# Bounds from the two-particle reduced Hamiltonian: 4 electrons in 5 orbitals of GaCl at 3.00 Å

GaCl, with its nuclei 3.00 Å apart along z. We keep 4 electrons in 5 localized RHF/def2-SVP orbitals, and freeze the other 44. Filled in the mean field: 1 = σ(Ga–Cl), 2 = s(Ga). Empty: 3 = px(Ga), 4 = py(Ga), 5 = σ*(Ga–Cl).

H = Σ h_pq E_pq + ½ Σ (pq|rs) (E_pq E_rs − δ_qr E_ps), where E_pq = a†_p↑ a_q↑ + a†_p↓ a_q↓. It is defined by these rounded integrals, in units of 10 millihartree, with h_pq = h_qp and (pq|rs) = (qp|rs) = (rs|pq). Any others are zero.
h11 = −134, h22 = −130, h33 = −98, h44 = −98, h55 = −100, h12 = −7, h15 = 1, h25 = −8
(11|11) = 51, (11|22) = 20, (11|33) = 20, (11|44) = 20, (11|55) = 28, (22|22) = 38, (22|33) = 33, (22|44) = 33, (22|55) = 31, (33|33) = 31, (33|44) = 28, (33|55) = 27, (44|44) = 31, (44|55) = 27, (55|55) = 30
(12|12) = 1, (15|15) = 6, (23|23) = 7, (24|24) = 7, (25|25) = 6, (34|34) = 2, (35|35) = 2, (45|45) = 2
(11|12) = 1, (11|15) = −9, (11|25) = 5, (22|15) = 5, (22|25) = −1, (33|15) = 3, (33|25) = 1, (44|15) = 3, (44|25) = 1, (55|12) = 1, (55|15) = 2, (55|25) = 2
(12|25) = 2, (13|35) = 1, (14|45) = 1, (23|35) = 1, (24|45) = 1

Proved bounds are rounded outwards, and the gaps between them come from the printed numbers. Means, estimates and other approximate numbers below are rounded one at a time, so a list of them can miss its exact total in the last digit, and one that shows as zero may just be small. The bounds and gains that are used to compare choices come from unrounded coefficients, so a proof with rounded ones can differ from them. Choices that are combined are tuned again together, so their gains do not simply add.

The aim is to bound the lowest energy E of 4 electrons from below, with a proof that diagonalizes only a two-particle matrix.

## A trial state

H is small enough to diagonalize numerically, so we use the ground state and its energy to choose a short trial state, allowing up to nine configurations and 36 determinants in all. For an upper bound, mix these configurations, where |22000⟩ means a†_1↑ a†_1↓ a†_2↑ a†_2↓ acting on the vacuum, and so on:
φ1 = |22000⟩
φ2 = |20200⟩ + |20020⟩
φ3 = |02002⟩
φ4 = |20002⟩
The determinant |22000⟩ has the energy −2·134 − 2·130 + 51 + 38 + 4·20 − 2·1 = −361. By the Slater–Condon rules, the lower triangle of ⟨φi|H + 361|φj⟩ is
φ1: 0
φ2: 14, 122
φ3: 6, 0, 81
φ4: 6, 4, 1, 74
Take ψ = 50 φ1 − 5 φ2 − 4 φ3 − 4 φ4. Then ⟨ψ|H + 361|ψ⟩ = −6078 and ⟨ψ|ψ⟩ = 2582, so E ≤ −361 − 6078/2582 ≤ −363.35.

## Putting every pair in the lowest pair state

Each of N particles belongs to N − 1 pairs, so H is the sum over all pairs of M/(N − 1), where M = h(1) + h(2) + (N − 1) v(1, 2) is Coleman's reduced Hamiltonian for two particles, and v is the repulsion. If M's lowest eigenvalue is m, then M − m is a sum of projectors on pair states, each of which contributes the square of an operator that removes a pair. There are N(N − 1)/2 pairs, so E ≥ N m/2.

Write s12 for the singlet pair state of orbitals 1 and 2, t12 for their triplets, and so on. The diagonal of M is 2 h_pp + (N − 1)(pp|pp) for s_pp, and h_pp + h_qq + (N − 1)((pp|qq) ± (pq|pq)) for s_pq and t_pq. All eigenvalues below include the off-diagonal elements too, and were bounded in exact arithmetic.

With N = 4 electrons, the diagonal is
s11 −115, s12 −201, s13 −172, s14 −172, s15 −132, s22 −146, s23 −108, s24 −108, s25 −119, s33 −103, s34 −106, s35 −111, s44 −103, s45 −111, s55 −110
t12 −207, t13 −172, t14 −172, t15 −168, t23 −150, t24 −150, t25 −155, t34 −118, t35 −123, t45 −123
Its lowest singlet and triplet eigenvalues are at least −208.16 and −209.78, so E ≥ −2·209.78 = −419.56.

The same can be done with the 6 holes. The completely filled state has the energy 63. Holes repel each other as electrons do, and their one-particle matrix is minus the Fock matrix of that state, h′_pq = −h_pq − Σ_r (2 (pq|rr) − (pr|rq)):
h′11 = −86, h′22 = −121, h′33 = −138, h′44 = −138, h′55 = −140, h′12 = 4, h′15 = −12, h′25 = −5

With N = 6 holes, the diagonal is
s11 83, s12 −102, s13 −124, s14 −124, s15 −56, s22 −52, s23 −59, s24 −59, s25 −76, s33 −121, s34 −126, s35 −133, s44 −121, s45 −133, s55 −130
t12 −112, t13 −124, t14 −124, t15 −116, t23 −129, t24 −129, t25 −136, t34 −146, t35 −153, t45 −153
Its lowest singlet and triplet eigenvalues are at least −149.81 and −154.05, so E ≥ 63 − 3·154.05 = −399.15.

Holes do better, so go on with holes. The bound is still about 35.8 below the upper bound.

## Limits on how the pairs can be distributed

From now on let s12 and t12 also stand for the mean numbers of hole pairs in those states, and n1 for the mean number of holes in orbital 1. Counting pairs gives 5 n1 = 2 s11 + Σ_q (s1q + t1q), over q ≠ 1. The bound lets all 15 pairs sit in one state, which fermions can't do. None of these quantities can be negative:
- 6 − Σ s, summed over all singlet states, which is half the excess of the total spin squared over its least value.
- 1 − n_p + s_pp, 2 − n_p − n_q + 2 s_pq and 6 − 3 n_p − 3 n_q + 2 t_pq, from squaring the operators that add a pair of holes (the D condition).
- n_p − 2 s_pp, n_p + s_pq − t_pq and 3 n_p − 3 s_pq − t_pq, from squaring the operators that flip a spin in p, or move a particle from p to q without or with a spin matrix (the G condition).
Subtracting any positive multiples of them from H only lowers it, and changes only the diagonal of M and a constant. Subtracting x s_pq or x t_pq lowers that element by 5x, and subtracting x n_p lowers each element by x for each of its particles in p.

Optimizing all 71 quantities together shows that they could raise the bound to about −374.26 (computed, not proved), and we look for a short proof that comes close to that. We add a few quantities at a time, and stop when the rest would close little of the gap to the upper bound.

## Round 1

The bound so far would be reached by about these numbers of pairs, after sharing out any under 0.1 among the rest:
t23 = 0.27, t24 = 0.27, t35 = 7.23, t45 = 7.23
They imply n ≈ (0.00, 0.11, 1.50, 1.50, 2.89), against (0.01, 0.05, 1.98, 1.98, 1.98) in ψ. That puts more than two holes in orbital 5. By itself a quantity can help only if it is negative for these numbers, and it can be used most heavily if it is nearly zero in ψ. Each table has a selection of the quantities not yet subtracted. Of those that are clearly negative, it has up to seven that are most negative compared with their effect on M, and any with Σ s. Of those that are clearly positive, it has the one that is smallest in ψ. The last column is what each quantity would add alone, with the best multiples (computed, not proved).

| quantity | for these numbers | in ψ | gain |
| --- | --- | --- | --- |
| 6 − Σ s | 6.00 | 0.00 | 0.0 |
| 1 − n5 + s55 | −1.89 | 0.01 | 3.3 |
| 6 − 3 n2 − 3 n5 + 2 t25 | −3.00 | 0.04 | 6.0 |
| 6 − 3 n3 − 3 n4 + 2 t34 | −3.00 | 0.00 | 3.4 |
| n3 + s35 − t35 | −5.73 | 0.02 | 0.0 |
| n5 + s35 − t35 | −4.34 | 0.02 | 0.0 |
| n4 + s45 − t45 | −5.73 | 0.02 | 0.0 |
| n5 + s45 − t45 | −4.34 | 0.02 | 0.0 |

Optimizing these together, and leaving out those that add little, leads us to subtract
0.9(6 − 3 n2 − 3 n5 + 2 t25) + 1.2(n5 + s35 − t35) + 1.4(n4 + s45 − t45)

This leaves the constant 5.4 to pay, and the diagonal of M becomes
s11 83, s12 −99.3, s13 −124, s14 −125.4, s15 −54.5, s22 −46.6, s23 −56.3, s24 −57.7, s25 −71.8, s33 −121, s34 −127.4, s35 −137.5, s44 −123.8, s45 −139.9, s55 −127
t12 −109.3, t13 −124, t14 −125.4, t15 −114.5, t23 −126.3, t24 −127.7, t25 −140.8, t34 −147.4, t35 −145.5, t45 −145.9
Its lowest singlet and triplet eigenvalues are at least −147.39 and −147.4, so E ≥ 63 − 3·147.4 − 5.4 = −384.6.

## Round 2

The bound so far would be reached by about these numbers of pairs, after sharing out any under 0.1 among the rest:
s12 = 0.33, s22 = 1.11, s25 = 0.39, s33 = 0.63, s44 = 0.91, s55 = 1.52, t24 = 0.13, t34 = 6.48, t35 = 1.39, t45 = 2.11
They imply n ≈ (0.07, 0.61, 1.83, 2.11, 1.39).

| quantity | for these numbers | in ψ | gain |
| --- | --- | --- | --- |
| 6 − Σ s | 1.11 | 0.00 | 0.0 |
| n2 − 2 s22 | −1.61 | 0.00 | 2.2 |
| n5 − 2 s55 | −1.65 | 0.00 | 1.0 |
| 6 − 3 n2 − 3 n3 + 2 t23 | −1.32 | 0.00 | 0.7 |
| 6 − 3 n2 − 3 n4 + 2 t24 | −1.91 | 0.00 | 1.1 |
| 2 − n3 − n4 + 2 s34 | −1.93 | 0.00 | 0.8 |
| n3 + s34 − t34 | −4.65 | 0.02 | 0.8 |
| n4 + s34 − t34 | −4.37 | 0.02 | 0.8 |

Optimizing these together with the ones subtracted earlier, and leaving out those that add little, leads us to subtract, in all,
1.9(n2 − 2 s22) + 0.4(6 − 3 n2 − 3 n5 + 2 t25) + 0.4(2 − n3 − n4 + 2 s34) + 1.4(n5 + s35 − t35) + 1.8(n4 + s45 − t45)

This leaves the constant 3.2 to pay, and the diagonal of M becomes
s11 83, s12 −102.7, s13 −123.6, s14 −125.4, s15 −56.2, s22 −34.4, s23 −59.3, s24 −61.1, s25 −76.9, s33 −120.2, s34 −131, s35 −139.8, s44 −123.8, s45 −143.6, s55 −130.4
t12 −112.7, t13 −123.6, t14 −125.4, t15 −116.2, t23 −129.3, t24 −131.1, t25 −140.9, t34 −147, t35 −145.8, t45 −145.6
Its lowest singlet and triplet eigenvalues are at least −147.22 and −147.23, so E ≥ 63 − 3·147.23 − 3.2 = −381.89.

## Round 3

The bound so far would be reached by about these numbers of pairs, after sharing out any under 0.1 among the rest:
s12 = 0.3, s14 = 0.14, s22 = 0.49, s25 = 0.28, s33 = 0.16, s44 = 0.26, s45 = 1.05, s55 = 2, t12 = 0.42, t15 = 0.77, t23 = 0.21, t24 = 0.21, t25 = 2.47, t34 = 1.41, t35 = 2.69, t45 = 2.14
They imply n ≈ (0.33, 0.97, 0.93, 1.09, 2.68).

| quantity | for these numbers | in ψ | gain |
| --- | --- | --- | --- |
| 6 − Σ s | 1.32 | 0.00 | 0.0 |
| n5 − 2 s55 | −1.32 | 0.00 | 0.1 |
| 6 − 3 n1 − 3 n5 + 2 t15 | −1.48 | 0.04 | 0.6 |
| n2 + s25 − t25 | −1.22 | 0.01 | 1.9 |
| 2 − n3 − n5 + 2 s35 | −1.61 | 0.00 | 0.8 |
| n3 + s35 − t35 | −1.76 | 0.02 | 2.5 |
| 6 − 3 n4 − 3 n5 + 2 t45 | −1.04 | 0.00 | 0.1 |
| 3 n4 − 3 s45 − t45 | −2.01 | 0.07 | 0.0 |

Optimizing these together with the ones subtracted earlier, and leaving out those that add little, leads us to subtract, in all,
2.4(n2 − 2 s22) + 0.3(n5 − 2 s55) + 0.1(n2 + s25 − t25) + 2(2 − n3 − n4 + 2 s34) + 1.8(n3 + s35 − t35) + 1.9(n4 + s45 − t45)

This leaves the constant 4 to pay, and the diagonal of M becomes
s11 83, s12 −104.5, s13 −123.8, s14 −123.9, s15 −56.3, s22 −33, s23 −61.3, s24 −61.4, s25 −79.3, s33 −120.6, s34 −145.7, s35 −142.1, s44 −120.8, s45 −142.7, s55 −127.6
t12 −114.5, t13 −123.8, t14 −123.9, t15 −116.3, t23 −131.3, t24 −131.4, t25 −138.3, t34 −145.7, t35 −144.1, t45 −143.7
Its lowest singlet and triplet eigenvalues are at least −145.82 and −145.84, so E ≥ 63 − 3·145.84 − 4 = −378.52.

## Round 4

This round allows every quantity subtracted earlier, including any since left out. With those, the best bound would be reached by about these numbers of pairs, after sharing out any under 0.1 among the rest:
s12 = 0.22, s14 = 0.1, s22 = 0.23, s25 = 0.18, s33 = 0.12, s34 = 0.87, s44 = 0.12, s45 = 0.82, s55 = 0.82, t12 = 0.19, t15 = 0.29, t23 = 0.22, t24 = 0.39, t25 = 0.64, t34 = 5.22, t35 = 1.63, t45 = 2.94
They imply n ≈ (0.16, 0.46, 1.64, 2.12, 1.63).

| quantity | for these numbers | in ψ | gain |
| --- | --- | --- | --- |
| 6 − Σ s | 2.52 | 0.00 | 0.0 |
| 1 − n3 + s33 | −0.52 | 0.01 | 0.0 |
| 1 − n4 + s44 | −1.00 | 0.01 | 0.1 |
| 6 − 3 n2 − 3 n4 + 2 t24 | −0.95 | 0.00 | 0.0 |
| n3 + s34 − t34 | −2.71 | 0.02 | 0.4 |
| 3 n3 − 3 s34 − t34 | −2.92 | 0.06 | 0.0 |
| n4 + s34 − t34 | −2.23 | 0.02 | 0.4 |
| 2 − n3 − n5 + 2 s35 | −1.26 | 0.00 | 0.0 |

Optimizing these together with the ones subtracted earlier, and leaving out those that add little, leads us to subtract, in all,
3.2(n2 − 2 s22) + 1.1(6 − 3 n2 − 3 n5 + 2 t25) + 1.7(n2 + s25 − t25) + 1.1(2 − n3 − n4 + 2 s34) + 0.5(n3 + s34 − t34) + 0.4(n4 + s34 − t34) + 1.8(n3 + s35 − t35) + 1.9(n4 + s45 − t45)

This leaves the constant 8.8 to pay, and the diagonal of M becomes
s11 83, s12 −103.6, s13 −125.2, s14 −125.2, s15 −52.7, s22 −23.2, s23 −61.8, s24 −61.8, s25 −82.8, s33 −123.4, s34 −143.9, s35 −139.9, s44 −123.4, s45 −140.4, s55 −123.4
t12 −113.6, t13 −125.2, t14 −125.2, t15 −112.7, t23 −131.8, t24 −131.8, t25 −136.8, t34 −143.9, t35 −141.9, t45 −141.4
Its lowest singlet and triplet eigenvalues are at least −143.95 and −143.97, so E ≥ 63 − 3·143.97 − 8.8 = −377.71.

## Round 5

This round allows every quantity subtracted earlier, including any since left out. With those, the best bound would be reached by about these numbers of pairs, after sharing out any under 0.1 among the rest:
s12 = 0.34, s13 = 0.18, s14 = 0.18, s22 = 0.36, s25 = 0.31, s33 = 0.42, s34 = 0.52, s35 = 1.03, s44 = 0.41, s45 = 1.03, s55 = 0.48, t12 = 0.27, t15 = 0.39, t23 = 0.45, t24 = 0.45, t25 = 1.02, t34 = 2.04, t35 = 2.56, t45 = 2.56
They imply n ≈ (0.27, 0.71, 1.52, 1.52, 1.97).

| quantity | for these numbers | in ψ | gain |
| --- | --- | --- | --- |
| 6 − Σ s | 0.74 | 0.00 | 0.0 |
| 1 − n3 + s33 | −0.10 | 0.01 | 0.0 |
| 1 − n4 + s44 | −0.11 | 0.01 | 0.0 |
| 1 − n5 + s55 | −0.49 | 0.01 | 0.2 |
| 3 n1 − 3 s12 − t12 | −0.47 | 0.04 | 0.0 |
| 2 − n1 − n5 + 2 s15 | −0.24 | 0.01 | 0.1 |
| 3 n3 − 3 s35 − t35 | −1.08 | 0.07 | 0.1 |
| 3 n4 − 3 s45 − t45 | −1.09 | 0.07 | 0.1 |

Optimizing these together with the ones subtracted earlier, and leaving out those that add little, leads us to subtract, in all,
4.3(n2 − 2 s22) + 1.9(1 − n5 + s55) + 1.2(3 n1 − 3 s12 − t12) + 1.7(2 − n1 − n5 + 2 s15) + (6 − 3 n2 − 3 n5 + 2 t25) + 1.3(n2 + s25 − t25) + 0.4(2 − n3 − n4 + 2 s34) + 0.8(n3 + s34 − t34) + 0.8(n4 + s34 − t34) + 1.8(n3 + s35 − t35) + 1.8(n4 + s45 − t45)

This leaves the constant 12.1 to pay, and the diagonal of M becomes
s11 79.2, s12 −88.5, s13 −128.1, s14 −128.1, s15 −68.3, s22 −14.2, s23 −63.8, s24 −63.8, s25 −78.5, s33 −125.4, s34 −142.4, s35 −137.6, s44 −125.4, s45 −137.6, s55 −126.3
t12 −110.5, t13 −128.1, t14 −128.1, t15 −111.3, t23 −133.8, t24 −133.8, t25 −135.5, t34 −142.4, t35 −139.6, t45 −139.6
Its lowest singlet and triplet eigenvalues are at least −142.49 and −142.49, so E ≥ 63 − 3·142.49 − 12.1 = −376.57.

After five rounds we stop, short of what all the quantities together give.

## Where the slack is

As we saw, all the quantities together give about −374.26. They only change the diagonal of M. The full D, Q and G conditions, whose squares also mix different orbitals, would give about −363.68 with the same limit on the spin (both computed, not proved).

The lower bound is at most 13.22 below the upper bound. Evaluating each nonnegative part in ψ shows where that slack lies.

| part | slack |
| --- | --- |
| 4.3(n2 − 2 s22) | 0.00 |
| 1.9(1 − n5 + s55) | 0.02 |
| 1.2(3 n1 − 3 s12 − t12) | 0.04 |
| 1.7(2 − n1 − n5 + 2 s15) | 0.02 |
| (6 − 3 n2 − 3 n5 + 2 t25) | 0.04 |
| 1.3(n2 + s25 − t25) | 0.02 |
| 0.4(2 − n3 − n4 + 2 s34) | 0.00 |
| 0.8(n3 + s34 − t34) | 0.02 |
| 0.8(n4 + s34 − t34) | 0.02 |
| 1.8(n3 + s35 − t35) | 0.04 |
| 1.8(n4 + s45 − t45) | 0.04 |
| the pairs above the lowest eigenvalue of M | 12.95 |
| rounding of the total and of the rows above | 0.01 |

## Result

So −376.57 ≤ E ≤ −363.35 is proved for this Hamiltonian. The window is 13.22 wide (about 132 millihartree). Diagonalizing in floating point gives E ≈ −363.49, which isn't part of the proof.

# The same method for 4 electrons in 5 orbitals of GaCl at 2.17 Å

GaCl, with its nuclei 2.17 Å apart along z. We keep 4 electrons in 5 localized RHF/def2-SVP orbitals, and freeze the other 44. Filled in the mean field: 1 = σ(Ga–Cl), 2 = s(Ga). Empty: 3 = px(Ga), 4 = py(Ga), 5 = σ*(Ga–Cl).

H = Σ h_pq E_pq + ½ Σ (pq|rs) (E_pq E_rs − δ_qr E_ps), where E_pq = a†_p↑ a_q↑ + a†_p↓ a_q↓. It is defined by these rounded integrals, in units of 10 millihartree, with h_pq = h_qp and (pq|rs) = (qp|rs) = (rs|pq). Any others are zero.
h11 = −187, h22 = −132, h33 = −104, h44 = −104, h55 = −100, h12 = −13, h15 = 3, h25 = −11
(11|11) = 62, (11|22) = 25, (11|33) = 27, (11|44) = 27, (11|55) = 37, (22|22) = 38, (22|33) = 32, (22|44) = 32, (22|55) = 30, (33|33) = 31, (33|44) = 28, (33|55) = 27, (44|44) = 31, (44|55) = 27, (55|55) = 31
(12|12) = 1, (15|15) = 6, (23|23) = 7, (24|24) = 7, (25|25) = 5, (34|34) = 2, (35|35) = 2, (45|45) = 2
(11|12) = 2, (11|15) = −9, (11|25) = 6, (22|15) = 4, (22|25) = −2, (33|12) = 1, (33|15) = 2, (33|25) = 1, (44|12) = 1, (44|15) = 2, (44|25) = 1, (55|12) = 1, (55|15) = −1, (55|25) = 2
(12|15) = 1, (12|25) = 2, (13|35) = 1, (14|45) = 1, (15|25) = −1, (23|35) = 1, (24|45) = 1

The aim is to bound the lowest energy E of 4 electrons from below, with a proof that diagonalizes only a two-particle matrix.

## A trial state

H is small enough to diagonalize numerically, so we use the ground state and its energy to choose a short trial state, allowing up to nine configurations and 36 determinants in all. For an upper bound, mix these configurations, where |2↑00↓⟩ means a†_1↑ a†_1↓ a†_2↑ a†_5↓ acting on the vacuum, and so on:
φ1 = |22000⟩
φ2 = |20200⟩ + |20020⟩
φ3 = |02002⟩
φ4 = |20002⟩
φ5 = |2↑00↓⟩ − |2↓00↑⟩
The determinant |22000⟩ has the energy −2·187 − 2·132 + 62 + 38 + 4·25 − 2·1 = −440. By the Slater–Condon rules, the lower triangle of ⟨φi|H + 440|φj⟩ is
φ1: 0
φ2: 14, 122
φ3: 6, 0, 155
φ4: 5, 4, 1, 95
φ5: −4, 4, −2, 4, 96
Take ψ = 20 φ1 − 2 φ2 − φ3 − φ4 + φ5. Then ⟨ψ|H + 440|ψ⟩ = −888 and ⟨ψ|ψ⟩ = 412, so E ≤ −440 − 888/412 ≤ −442.15.

## Putting every pair in the lowest pair state

All eigenvalues below include the off-diagonal elements too, and were bounded in exact arithmetic.

With N = 4 electrons, the diagonal is
s11 −188, s12 −241, s13 −210, s14 −210, s15 −158, s22 −150, s23 −119, s24 −119, s25 −127, s33 −115, s34 −118, s35 −117, s44 −115, s45 −117, s55 −107
t12 −247, t13 −210, t14 −210, t15 −194, t23 −161, t24 −161, t25 −157, t34 −130, t35 −129, t45 −129
Its lowest singlet and triplet eigenvalues are at least −249.3 and −248.1, so E ≥ −2·249.3 = −498.6.

The same can be done with the 6 holes. The completely filled state has the energy 43. Holes repel each other as electrons do, and their one-particle matrix is minus the Fock matrix of that state, h′_pq = −h_pq − Σ_r (2 (pq|rr) − (pr|rq)):
h′11 = −100, h′22 = −124, h′33 = −144, h′44 = −144, h′55 = −158, h′12 = 4, h′15 = −5, h′25 = −2

With N = 6 holes, the diagonal is
s11 110, s12 −94, s13 −109, s14 −109, s15 −43, s22 −58, s23 −73, s24 −73, s25 −107, s33 −133, s34 −138, s35 −157, s44 −133, s45 −157, s55 −161
t12 −104, t13 −109, t14 −109, t15 −103, t23 −143, t24 −143, t25 −157, t34 −158, t35 −177, t45 −177
Its lowest singlet and triplet eigenvalues are at least −175.96 and −177.13, so E ≥ 43 − 3·177.13 = −488.39.

Holes do better, so go on with holes. The bound is still about 46.2 below the upper bound.

## Limits on how the pairs can be distributed

From now on let s12 and t12 also stand for the mean numbers of hole pairs in those states, and n1 for the mean number of holes in orbital 1. Counting pairs gives 5 n1 = 2 s11 + Σ_q (s1q + t1q), over q ≠ 1. None of these quantities can be negative:
- 6 − Σ s, summed over all singlet states, which is half the excess of the total spin squared over its least value.
- 1 − n_p + s_pp, 2 − n_p − n_q + 2 s_pq and 6 − 3 n_p − 3 n_q + 2 t_pq, from squaring the operators that add a pair of holes (the D condition).
- n_p − 2 s_pp, n_p + s_pq − t_pq and 3 n_p − 3 s_pq − t_pq, from squaring the operators that flip a spin in p, or move a particle from p to q without or with a spin matrix (the G condition).
Subtracting x s_pq or x t_pq lowers that element by 5x, and subtracting x n_p lowers each element by x for each of its particles in p.

Optimizing all 71 quantities together shows that they could raise the bound to about −449.92 (computed, not proved), and we look for a short proof that comes close to that.

## Round 1

The bound so far would be reached by about these numbers of pairs, after sharing out any under 0.1 among the rest:
t35 = 7.5, t45 = 7.5
They imply n ≈ (0.00, 0.00, 1.50, 1.50, 3.00), against (0.00, 0.05, 1.98, 1.98, 1.99) in ψ. That puts more than two holes in orbital 5. The last column is what each quantity would add alone, with the best multiples (computed, not proved).

| quantity | for these numbers | in ψ | gain |
| --- | --- | --- | --- |
| 6 − Σ s | 6.00 | 0.00 | 0.0 |
| 1 − n5 + s55 | −2.00 | 0.00 | 0.7 |
| 6 − 3 n1 − 3 n5 + 2 t15 | −3.00 | 0.03 | 18.8 |
| 6 − 3 n2 − 3 n5 + 2 t25 | −3.00 | 0.01 | 6.9 |
| n3 + s35 − t35 | −6.00 | 0.01 | 0.0 |
| n5 + s35 − t35 | −4.50 | 0.02 | 0.0 |
| n4 + s45 − t45 | −6.00 | 0.01 | 0.0 |
| n5 + s45 − t45 | −4.50 | 0.02 | 0.0 |

Optimizing these together, and leaving out those that add little, leads us to subtract
1.8(6 − 3 n1 − 3 n5 + 2 t15) + (6 − 3 n2 − 3 n5 + 2 t25) + 1.8(n3 + s35 − t35) + 1.8(n4 + s45 − t45)

This leaves the constant 16.8 to pay, and the diagonal of M becomes
s11 120.8, s12 −85.6, s13 −105.4, s14 −105.4, s15 −29.2, s22 −52, s23 −71.8, s24 −71.8, s25 −95.6, s33 −136.6, s34 −141.6, s35 −159.4, s44 −136.6, s45 −159.4, s55 −144.2
t12 −95.6, t13 −105.4, t14 −105.4, t15 −107.2, t23 −141.8, t24 −141.8, t25 −155.6, t34 −161.6, t35 −161.4, t45 −161.4
Its lowest singlet and triplet eigenvalues are at least −161.8 and −161.62, so E ≥ 43 − 3·161.8 − 16.8 = −459.2.

## Round 2

The bound so far would be reached by about these numbers of pairs, after sharing out any under 0.1 among the rest:
s12 = 0.26, s22 = 0.74, s25 = 0.62, s33 = 0.32, s44 = 0.32, s55 = 2.49, t15 = 0.12, t25 = 1.01, t34 = 5.86, t35 = 1.63, t45 = 1.63
They imply n ≈ (0.08, 0.67, 1.63, 1.63, 2.00).

| quantity | for these numbers | in ψ | gain |
| --- | --- | --- | --- |
| 6 − Σ s | 1.25 | 0.00 | 0.0 |
| n5 − 2 s55 | −2.98 | 0.00 | 0.1 |
| n3 + s34 − t34 | −4.23 | 0.02 | 1.4 |
| n4 + s34 − t34 | −4.23 | 0.02 | 1.4 |
| 2 − n3 − n5 + 2 s35 | −1.62 | 0.00 | 0.0 |
| 6 − 3 n3 − 3 n5 + 2 t35 | −1.61 | 0.00 | 0.0 |
| 2 − n4 − n5 + 2 s45 | −1.62 | 0.00 | 0.0 |
| 6 − 3 n4 − 3 n5 + 2 t45 | −1.61 | 0.00 | 0.0 |

Optimizing these together with the ones subtracted earlier, and leaving out those that add little, leads us to subtract, in all,
0.9(6 − Σ s) + 3.9(6 − 3 n1 − 3 n5 + 2 t15) + 0.4(6 − 3 n2 − 3 n5 + 2 t25) + 0.8(n3 + s34 − t34) + 0.8(n4 + s34 − t34) + 2.3(n3 + s35 − t35) + 2.3(n4 + s45 − t45)

This leaves the constant 31.2 to pay, and the diagonal of M becomes
s11 137.9, s12 −76.6, s13 −95.9, s14 −95.9, s15 −13.9, s22 −51.1, s23 −70.4, s24 −70.4, s25 −88.4, s33 −134.7, s34 −147.7, s35 −154.2, s44 −134.7, s45 −154.2, s55 −130.7
t12 −91.1, t13 −100.4, t14 −100.4, t15 −117.4, t23 −144.9, t24 −144.9, t25 −146.9, t34 −156.2, t35 −155.7, t45 −155.7
Its lowest singlet and triplet eigenvalues are at least −156.36 and −156.2, so E ≥ 43 − 3·156.36 − 31.2 = −457.28.

## Round 3

The bound so far would be reached by about these numbers of pairs, after sharing out any under 0.1 among the rest:
s12 = 0.11, s22 = 0.77, s25 = 0.38, s33 = 0.97, s35 = 1.28, s44 = 0.97, s45 = 1.28, s55 = 0.22, t15 = 0.33, t23 = 0.12, t24 = 0.12, t25 = 1.22, t34 = 1.56, t35 = 2.83, t45 = 2.84
They imply n ≈ (0.09, 0.70, 1.55, 1.55, 2.12).

| quantity | for these numbers | in ψ | gain |
| --- | --- | --- | --- |
| n1 − 2 s11 | 0.09 | 0.00 | 0.0 |
| n2 − 2 s22 | −0.84 | 0.00 | 1.7 |
| 1 − n5 + s55 | −0.90 | 0.00 | 1.6 |
| 6 − 3 n2 − 3 n3 + 2 t23 | −0.49 | 0.00 | 0.2 |
| 6 − 3 n2 − 3 n4 + 2 t24 | −0.50 | 0.00 | 0.2 |
| 2 − n3 − n4 + 2 s34 | −1.09 | 0.00 | 1.2 |
| 3 n3 − 3 s35 − t35 | −2.03 | 0.04 | 0.3 |
| 3 n4 − 3 s45 − t45 | −2.04 | 0.04 | 0.3 |

Optimizing these together with the ones subtracted earlier, and leaving out those that add little, leads us to subtract, in all,
3.8(n2 − 2 s22) + 3.6(6 − 3 n1 − 3 n5 + 2 t15) + 0.3(6 − 3 n2 − 3 n3 + 2 t23) + 0.3(6 − 3 n2 − 3 n4 + 2 t24) + 0.9(n3 + s34 − t34) + 0.9(n4 + s34 − t34) + 2.4(n3 + s35 − t35) + 0.5(3 n3 − 3 s35 − t35) + 2.4(n4 + s45 − t45) + 0.5(3 n4 − 3 s45 − t45)

This leaves the constant 25.2 to pay, and the diagonal of M becomes
s11 131.6, s12 −85.2, s13 −102.1, s14 −102.1, s15 −21.4, s22 −24, s23 −78.9, s24 −78.9, s25 −98.2, s33 −140.8, s34 −154.8, s35 −154.6, s44 −140.8, s45 −154.6, s55 −139.4
t12 −95.2, t13 −102.1, t14 −102.1, t15 −117.4, t23 −151.9, t24 −151.9, t25 −148.2, t34 −156.8, t35 −155.6, t45 −155.6
Its lowest singlet and triplet eigenvalues are at least −156.96 and −156.8, so E ≥ 43 − 3·156.96 − 25.2 = −453.08.

## Round 4

This round allows every quantity subtracted earlier, including any since left out. With those, the best bound would be reached by about these numbers of pairs, after sharing out any under 0.1 among the rest:
s12 = 0.3, s22 = 0.64, s25 = 0.77, s33 = 0.83, s35 = 0.58, s44 = 0.82, s45 = 0.58, s55 = 1.19, t12 = 0.19, t15 = 0.67, t23 = 0.62, t24 = 0.62, t25 = 2.58, t34 = 1.15, t35 = 1.73, t45 = 1.73
They imply n ≈ (0.23, 1.27, 1.15, 1.14, 2.20).

| quantity | for these numbers | in ψ | gain |
| --- | --- | --- | --- |
| n1 − 2 s11 | 0.23 | 0.00 | 0.0 |
| n3 − 2 s33 | −0.51 | 0.00 | 0.2 |
| n4 − 2 s44 | −0.50 | 0.00 | 0.2 |
| n1 + s15 − t15 | −0.44 | 0.00 | 0.6 |
| n2 + s25 − t25 | −0.54 | 0.01 | 0.1 |
| 3 n2 − 3 s25 − t25 | −1.07 | 0.01 | 0.5 |
| 6 − 3 n3 − 3 n5 + 2 t35 | −0.60 | 0.00 | 0.3 |
| 6 − 3 n4 − 3 n5 + 2 t45 | −0.58 | 0.00 | 0.3 |

Optimizing these together with the ones subtracted earlier, and leaving out those that add little, leads us to subtract, in all,
4.5(n2 − 2 s22) + 2.9(6 − 3 n1 − 3 n5 + 2 t15) + 2.9(n1 + s15 − t15) + 0.3(6 − 3 n2 − 3 n5 + 2 t25) + 0.7(3 n2 − 3 s25 − t25) + (n3 + s34 − t34) + (n4 + s34 − t34) + 2.5(n3 + s35 − t35) + 0.6(3 n3 − 3 s35 − t35) + 2.5(n4 + s45 − t45) + 0.6(3 n4 − 3 s45 − t45)

This leaves the constant 19.2 to pay, and the diagonal of M becomes
s11 121.6, s12 −93.9, s13 −108.5, s14 −108.5, s15 −42.1, s22 −24.4, s23 −84, s24 −84, s25 −92.6, s33 −143.6, s34 −158.6, s35 −156.2, s44 −143.6, s45 −156.2, s55 −141.8
t12 −103.9, t13 −108.5, t14 −108.5, t15 −102.1, t23 −154, t24 −154, t25 −152.6, t34 −158.6, t35 −157.2, t45 −157.2
Its lowest singlet and triplet eigenvalues are at least −158.72 and −158.6, so E ≥ 43 − 3·158.72 − 19.2 = −452.36.

## Round 5

This round allows every quantity subtracted earlier, including any since left out. With those, the best bound would be reached by about these numbers of pairs, after sharing out any under 0.1 among the rest:
s12 = 0.36, s22 = 0.58, s25 = 0.6, s33 = 0.88, s35 = 0.7, s44 = 0.88, s45 = 0.7, s55 = 0.96, t15 = 0.18, t23 = 0.96, t24 = 0.96, t25 = 1.69, t34 = 1.39, t35 = 2.08, t45 = 2.08
They imply n ≈ (0.11, 1.15, 1.38, 1.38, 1.99).

| quantity | for these numbers | in ψ | gain |
| --- | --- | --- | --- |
| n1 − 2 s11 | 0.11 | 0.00 | 0.0 |
| n3 − 2 s33 | −0.38 | 0.00 | 0.0 |
| n4 − 2 s44 | −0.38 | 0.00 | 0.0 |
| 3 n1 − 3 s12 − t12 | −0.76 | 0.01 | 0.7 |
| 2 − n1 − n5 + 2 s15 | −0.10 | 0.01 | 0.3 |
| 2 − n2 − n3 + 2 s23 | −0.52 | 0.00 | 0.9 |
| 2 − n2 − n4 + 2 s24 | −0.52 | 0.00 | 0.9 |
| 2 − n3 − n4 + 2 s34 | −0.76 | 0.00 | 0.0 |

Optimizing these together with the ones subtracted earlier, and leaving out those that add little, leads us to subtract, in all,
2.5(n2 − 2 s22) + 5(2 − n1 − n5 + 2 s15) + 1.7(6 − 3 n1 − 3 n5 + 2 t15) + 5.1(2 − n2 − n3 + 2 s23) + 4(2 − n2 − n4 + 2 s24) + 0.9(6 − 3 n2 − 3 n5 + 2 t25) + 2(n3 + s34 − t34) + 2.5(n3 + s35 − t35) + 0.8(3 n3 − 3 s35 − t35) + 2.3(n4 + s45 − t45) + 0.6(3 n4 − 3 s45 − t45)

This leaves the constant 43.8 to pay, and the diagonal of M becomes
s11 130.2, s12 −74.6, s13 −100.7, s14 −99, s15 −70.1, s22 −14.4, s23 −116.5, s24 −103.8, s25 −84.9, s33 −136.6, s34 −149.9, s35 −146.5, s44 −133.2, s45 −146.8, s55 −135.4
t12 −84.6, t13 −100.7, t14 −99, t15 −97.1, t23 −135.5, t24 −133.8, t25 −143.9, t34 −149.9, t35 −149.5, t45 −149.8
Its lowest singlet and triplet eigenvalues are at least −150.07 and −150.08, so E ≥ 43 − 3·150.08 − 43.8 = −451.04.

## Where the slack is

As we saw, all the quantities together give about −449.92. They only change the diagonal of M. The full D, Q and G conditions, whose squares also mix different orbitals, would give about −442.39 with the same limit on the spin (both computed, not proved).

The lower bound is at most 8.89 below the upper bound.

| part | slack |
| --- | --- |
| 2.5(n2 − 2 s22) | 0.01 |
| 5(2 − n1 − n5 + 2 s15) | 0.05 |
| 1.7(6 − 3 n1 − 3 n5 + 2 t15) | 0.05 |
| 5.1(2 − n2 − n3 + 2 s23) | 0.00 |
| 4(2 − n2 − n4 + 2 s24) | 0.00 |
| 0.9(6 − 3 n2 − 3 n5 + 2 t25) | 0.01 |
| 2(n3 + s34 − t34) | 0.04 |
| 2.5(n3 + s35 − t35) | 0.04 |
| 0.8(3 n3 − 3 s35 − t35) | 0.03 |
| 2.3(n4 + s45 − t45) | 0.03 |
| 0.6(3 n4 − 3 s45 − t45) | 0.03 |
| the pairs above the lowest eigenvalue of M | 8.59 |
| rounding of the total and of the rows above | 0.01 |

## Result

So −451.04 ≤ E ≤ −442.15 is proved for this Hamiltonian. The window is 8.89 wide (about 89 millihartree). Diagonalizing in floating point gives E ≈ −442.33, which isn't part of the proof.